Anticommuting sets for the cluster model in a field on an infinite decorated chain of four sites per cell

Each site has a spin ½ with Pauli matrices X, Y, Z, and a string is a product of these. H is the sum of h over all shifts of the site numbers by multiples of 4. Enclose the ground-state energy per cell, e₀, for
  (a) h = −Z₂X₅Z₇ − 2Z₂X₆Z₇Z₉Z₁₀ − Z₄Z₅Z₆X₇Z₈ − Z₃X₄Z₇ − Y₁ − 3Y₂ − Y₃ − Y₄
  (b) h = −Z₂X₅Z₇ − Z₂X₆Z₇Z₉Z₁₀ − Z₄Z₅Z₆X₇Z₈ − 3Z₃X₄Z₇ − 3Y₁ − 2Y₂ − 2Y₃ − 2Y₄
  (c) h = −2Z₂X₅Z₇ − 3Z₂X₆Z₇Z₉Z₁₀ − Z₄Z₅Z₆X₇Z₈ − Z₃X₄Z₇ − X₁ − X₂ − 3X₃ − 3X₄

Bounds are rounded outwards (lower ones down, upper ones up). Percentages come from the rounded numbers as printed.

(a) Giving each term its own lowest eigenvalue, e₀ ≥ −11. After averaging the state over shifts, a string and its shifts have the same mean. These terms anticommute:
  Z₂X₅Z₇ with Y₂, Y₅, Y₇
  Z₂X₆Z₇Z₉Z₁₀ with Y₂, Y₆, Y₇, Y₉, Y₁₀
  Z₄Z₅Z₆X₇Z₈ with Y₄, Y₅, Y₆, Y₇, Y₈
  Z₃X₄Z₇ with Y₃, Y₄, Y₇
A sum Σ aP of mutually anticommuting strings squares to Σ a², so it is at least −√(Σ a²). Splitting the terms into such groups,
  −3Y₂ − 2Z₂X₆Z₇Z₉Z₁₀ ≥ −√(9 + 4) = −√13
  −Y₃ − Z₃X₄Z₇ ≥ −√(1 + 1) = −√2
  −Y₄ − Z₄Z₅Z₆X₇Z₈ ≥ −√(1 + 1) = −√2
  −Y₅ − Z₂X₅Z₇ ≥ −√(1 + 1) = −√2
and e₀ ≥ −3√2 − √13 ≥ −7.8482.

Putting a = ⟨P⟩ gives Σ⟨P⟩² ≤ 1 on any such set. These inequalities can be added with weights, even where the sets overlap. The weighted sets
  5 × {Z₃X₄Z₇, Y₃}
  1 × {Z₃X₄Z₇, Y₄}
  3 × {Z₂X₅Z₇, Y₂}
  3 × {Z₂X₅Z₇, Y₅}
  4 × {Z₄Z₅Z₆X₇Z₈, Y₄}
  2 × {Z₄Z₅Z₆X₇Z₈, Y₅}
  12 × {Z₂X₆Z₇Z₉Z₁₀, Y₂}
add up to 6⟨Z₂X₅Z₇⟩² + 12⟨Z₂X₆Z₇Z₉Z₁₀⟩² + 6⟨Z₄Z₅Z₆X₇Z₈⟩² + 6⟨Z₃X₄Z₇⟩² + 5⟨Y₁⟩² + 15⟨Y₂⟩² + 5⟨Y₃⟩² + 5⟨Y₄⟩² ≤ 30. By Cauchy–Schwarz, with each squared coupling divided by its coefficient in that sum,
  ⟨h⟩² ≤ 30·(1/6 + 4/12 + 1/6 + 1/6 + 1/5 + 9/15 + 1/5 + 1/5) = 61,
so e₀ ≥ −√61 ≥ −7.8103.

For an upper bound, start from the state with Y₁ = Y₂ = Y₃ = Y₄ = 1, repeated every four sites. With c = cos θ and s = sin θ, U = exp(iθG/2) has U†PU = cP + i·sPG if P anticommutes with G. Apply U, with all its repeats, in turn for
  G = Z₂X₆X₇Z₉Z₁₀, c₁ = 40/41, s₁ = −9/41
  G = Z₃Z₄Z₇, c₂ = 12/13, s₂ = 5/13
  G = Z₂Z₅Z₇, c₃ = 40/41, s₃ = 9/41
Only products of the fixed strings have nonzero means in the starting state, so ⟨Z₂X₅Z₇⟩ = c₁s₃ = 360/1681, ⟨Z₂X₆Z₇Z₉Z₁₀⟩ = −s₁c₃ = 360/1681, ⟨Z₄Z₅Z₆X₇Z₈⟩ = 0, ⟨Z₃X₄Z₇⟩ = s₂ = 5/13, ⟨Y₁⟩ = c₁c₃ = 1600/1681, ⟨Y₂⟩ = c₁³c₃ = 2560000/2825761, ⟨Y₃⟩ = c₁c₂²c₃ = 230400/284089, ⟨Y₄⟩ = c₂ = 12/13. This gives ⟨h⟩ = −360/1681 − 2·(360/1681) − 5/13 − 1600/1681 − 3·(2560000/2825761) − 230400/284089 − 12/13 ≤ −6.4308.

Hence −7.8103 ≤ e₀ ≤ −6.4308, a gap of 21% of the trial energy's depth below the spectrum's mean (at 0). A ring of 12 sites gives −6.557 (uncertified).

(b) Term by term, e₀ ≥ −15. Grouping the terms,
  −2Y₂ − Z₂X₅Z₇ ≥ −√(4 + 1) = −√5
  −2Y₃ − 3Z₃X₄Z₇ ≥ −√(4 + 9) = −√13
  −2Y₄ − Z₄Z₅Z₆X₇Z₈ ≥ −√(4 + 1) = −√5
  −3Y₉ − Z₂X₆Z₇Z₉Z₁₀ ≥ −√(9 + 1) = −√10
and e₀ ≥ −2√5 − √10 − √13 ≥ −11.2400.

The weighted sets
  5 × {Z₃X₄Z₇, Y₃}
  5 × {Z₃X₄Z₇, Y₄}
  1 × {Z₂X₅Z₇, Y₂}
  3 × {Z₂X₅Z₇, Y₅}
  4 × {Z₄Z₅Z₆X₇Z₈, Y₅}
  4 × {Z₂X₆Z₇Z₉Z₁₀, Y₂}
add up to 4⟨Z₂X₅Z₇⟩² + 4⟨Z₂X₆Z₇Z₉Z₁₀⟩² + 4⟨Z₄Z₅Z₆X₇Z₈⟩² + 10⟨Z₃X₄Z₇⟩² + 7⟨Y₁⟩² + 5⟨Y₂⟩² + 5⟨Y₃⟩² + 5⟨Y₄⟩² ≤ 22. By Cauchy–Schwarz,
  ⟨h⟩² ≤ 22·(1/4 + 1/4 + 1/4 + 9/10 + 9/7 + 4/5 + 4/5 + 4/5) = 8217/70,
so e₀ ≥ −10.8345.

For an upper bound, start from the state with Y₁ = Y₂ = Y₃ = Y₄ = 1, repeated every four sites. Apply U, with all its repeats, for
  G = Z₃Z₄Z₇, c₁ = 15/17, s₁ = 8/17
Then ⟨Z₂X₅Z₇⟩ = ⟨Z₂X₆Z₇Z₉Z₁₀⟩ = ⟨Z₄Z₅Z₆X₇Z₈⟩ = 0, ⟨Z₃X₄Z₇⟩ = s₁ = 8/17, ⟨Y₁⟩ = ⟨Y₂⟩ = 1, ⟨Y₃⟩ = c₁² = 225/289, ⟨Y₄⟩ = c₁ = 15/17. This gives ⟨h⟩ = −3·(8/17) − 3 − 2 − 2·(225/289) − 2·(15/17) = −2813/289 ≤ −9.7335.

Hence −10.8345 ≤ e₀ ≤ −9.7335, a gap of 11% of the trial energy's depth below the spectrum's mean (at 0). A ring of 12 sites gives −9.928.

(c) Term by term, e₀ ≥ −15. These terms anticommute:
  Z₂X₅Z₇ with X₂, X₇
  Z₂X₆Z₇Z₉Z₁₀ with X₂, X₇, X₉, X₁₀
  Z₄Z₅Z₆X₇Z₈ with X₄, X₅, X₆, X₈
  Z₃X₄Z₇ with X₃, X₇
Grouping the terms,
  −X₂ − 2Z₂X₅Z₇ ≥ −√(1 + 4) = −√5
  −3X₄ − Z₄Z₅Z₆X₇Z₈ ≥ −√(9 + 1) = −√10
  −3X₇ − 3Z₂X₆Z₇Z₉Z₁₀ ≥ −√(9 + 9) = −3√2
  −X₁ − Z₃X₄Z₇ ≥ −2 (term by term)
and e₀ ≥ −2 − 3√2 − √5 − √10 ≥ −11.6410.

The weighted sets
  2 × {Z₃X₄Z₇, X₃}
  2 × {Z₂X₅Z₇, X₂}
  1 × {Z₂X₅Z₇, X₇}
  4 × {Z₄Z₅Z₆X₇Z₈, X₄}
  3 × {Z₂X₆Z₇Z₉Z₁₀, X₇}
  2 × {Z₂X₆Z₇Z₉Z₁₀, X₉}
add up to 3⟨Z₂X₅Z₇⟩² + 5⟨Z₂X₆Z₇Z₉Z₁₀⟩² + 4⟨Z₄Z₅Z₆X₇Z₈⟩² + 2⟨Z₃X₄Z₇⟩² + 2⟨X₁⟩² + 2⟨X₂⟩² + 6⟨X₃⟩² + 4⟨X₄⟩² ≤ 14. By Cauchy–Schwarz,
  ⟨h⟩² ≤ 14·(4/3 + 9/5 + 1/4 + 1/2 + 1/2 + 1/2 + 9/6 + 9/4) = 1813/15,
so e₀ ≥ −10.9940.

For an upper bound, start from the state with X₁ = X₂ = X₃ = X₄ = 1, repeated every four sites. Apply U, with all its repeats, in turn for
  G = Z₂X₆Z₇Y₉Z₁₀, c₁ = 15/17, s₁ = 8/17
  G = Z₂X₅Y₇, c₂ = 12/13, s₂ = 5/13
Then ⟨Z₂X₅Z₇⟩ = c₁s₂ = 75/221, ⟨Z₂X₆Z₇Z₉Z₁₀⟩ = s₁c₂ = 96/221, ⟨Z₄Z₅Z₆X₇Z₈⟩ = ⟨Z₃X₄Z₇⟩ = 0, ⟨X₁⟩ = c₁ = 15/17, ⟨X₂⟩ = c₁²c₂ = 2700/3757, ⟨X₃⟩ = c₁c₂ = 180/221, ⟨X₄⟩ = 1. This gives ⟨h⟩ = −2·(75/221) − 3·(96/221) − 15/17 − 2700/3757 − 3·(180/221) − 3 ≤ −9.0263.

Hence −10.9940 ≤ e₀ ≤ −9.0263, a gap of 22% of the trial energy's depth below the spectrum's mean (at 0). A ring of 12 sites gives −10.017.